Ising network of six spins with a staggered mode

With Pauli matrices X, Y, Z, and no cut-off on the quanta, whose energy is the unit,
H = h + a†a + gV(a + a†), g = 0.2,
h = 0.5(X₁ + X₂ + X₃ + X₄ + X₅ + X₆) + 0.5(Z₁Z₂ + Z₁Z₆ + Z₂Z₃ + Z₂Z₄ + Z₂Z₅ + Z₂Z₆ + Z₃Z₄ + Z₃Z₅ + Z₃Z₆ + Z₄Z₅ + Z₄Z₆ + Z₅Z₆),
V = Z₁ − Z₂ + Z₃ + Z₄ + Z₅ − Z₆.
Enclose the lowest energy E.

Bounds are rounded outwards (lower ones down, upper ones up). Gaps come from the printed numbers.

h has the lowest level −3.746. With |A|² = A†A, dropping |a + gV|² leaves h − 0.04V² ≥ −4.440, where
V² = 6 − 2(Z₁Z₂ − Z₁Z₃ − Z₁Z₄ − Z₁Z₅ + Z₁Z₆ + Z₂Z₃ + Z₂Z₄ + Z₂Z₅ − Z₂Z₆ − Z₃Z₄ − Z₃Z₅ + Z₃Z₆ − Z₄Z₅ + Z₄Z₆ + Z₅Z₆).
The bound ignores the commutators
C = [h, V] = −i(Y₁ − Y₂ + Y₃ + Y₄ + Y₅ − Y₆),
D = [V, C] = −2(X₁ + X₂ + X₃ + X₄ + X₅ + X₆),
C†C = 6 − 2(Y₁Y₂ − Y₁Y₃ − Y₁Y₄ − Y₁Y₅ + Y₁Y₆ + Y₂Y₃ + Y₂Y₄ + Y₂Y₅ − Y₂Y₆ − Y₃Y₄ − Y₃Y₅ + Y₃Y₆ − Y₄Y₅ + Y₄Y₆ + Y₅Y₆).

Eigenstates have ⟨[H, Va]⟩ = ⟨(C − V)a − gV²⟩ = 0. Adding cg times this and its adjoint turns the square into |a + g(1 − c)V − gcC|², and leaves h − g²[(1 + c²)V² − c(1 − c)D + c²C†C]. Its lowest level, a lower bound on E for any c, is at least −4.433 at c = 0.03, −4.429 at 0.05, −4.424 at 0.1, −4.426 at 0.15 and −4.435 at 0.2 (near the best of eleven values tried, 20 ms in all). For c = 0.1 the operator is
h − 0.0404V² + 0.0036D − 0.0004C†C = −0.2448 + 0.4928(X₁ + X₂ + X₃ + X₄ + X₅ + X₆) + 0.0008(Y₁Y₂ − Y₁Y₃ − Y₁Y₄ − Y₁Y₅ + Y₁Y₆ + Y₂Y₃ + Y₂Y₄ + Y₂Y₅ − Y₂Y₆ − Y₃Y₄ − Y₃Y₅ + Y₃Y₆ − Y₄Y₅ + Y₄Y₆ + Y₅Y₆) + 0.5808(Z₁Z₂ + Z₁Z₆ + Z₂Z₃ + Z₂Z₄ + Z₂Z₅ + Z₃Z₆ + Z₄Z₆ + Z₅Z₆) − 0.0808(Z₁Z₃ + Z₁Z₄ + Z₁Z₅) + 0.4192(Z₂Z₆ + Z₃Z₄ + Z₃Z₅ + Z₄Z₅).

The adiabatic bound works with the coordinate q = (a + a†)/2 instead. The zero-point energy of an oscillator of frequency κ gives a†a ≥ (1 − κ²)q² − (1 − κ)/2, and what is left can be minimized at each q. The lowest level of h + 0.4qV is concave in q, so it lies above its chords, and its slope is at most 2.4 in size. At q = 0, ±0.2, …, ±1.4 it is at least −3.746, −3.906, −4.204, −4.546, −4.914, −5.3, −5.701, −6.113. With κ = 0.2 the worst piece is −3.295 − 2.005q + 0.96q² − 0.4, at q ≈ 1.044, so E ≥ −4.742. A finer and wider grid gives −4.741 at κ = 0.25, and a coherent state at q = 1 gives E ≤ −4.299.

Ritz gives −4.083 with 1 quantum, −4.242 with 2, −4.341 with 4 and −4.352755 with 8. From below, E ≥ x if every 64×64 pivot Fₙ = h + n − x − (n + 1)g²VFₙ₊₁⁻¹V is positive, where a completed square shows Fₙ ≥ n/2 for large n. With that and Ritz at 19 quanta, E is in [−4.3527721, −4.3527720] (90 ms). Relative to the shift from h's level (≈ 0.607) the gaps are 14% (square), 12% (commutator) and 64% (adiabatic).

uncertified means | h | V² | D | C†C
lowest level at c = 0 | −3.53 | 22.73 | 7.61 | 3.07
at c = 0.1 | −3.51 | 23.12 | 7.48 | 3.16
Ritz state, with ⟨a†a⟩ ≈ 0.85 | −3.41 | 24.23 | 6.83 | 4.99

As g varies, with the lower bounds on the left:
g | square | commutator (c) | adiabatic (κ) | E | coherent state
0.05 | −3.778 | −3.775 (0.2) | −3.825 (0.88) | [−3.769, −3.768] | −3.745
0.1 | −3.881 | −3.872 (0.2) | −4.017 (0.65) | [−3.847, −3.846] | −3.755
0.15 | −4.084 | −4.069 (0.15) | −4.309 (0.4) | [−4.017, −4.016] | −3.927
0.2 | −4.440 | −4.424 (0.1) | −4.741 (0.25) | [−4.353, −4.352] | −4.299
0.3 | −5.820 | −5.809 (0.05) | −6.215 (0.1) | [−5.755, −5.754] | −5.735
0.4 | −8.124 | −8.116 (0.03) | −8.560 (0.05) | [−8.080, −8.079] | −8.068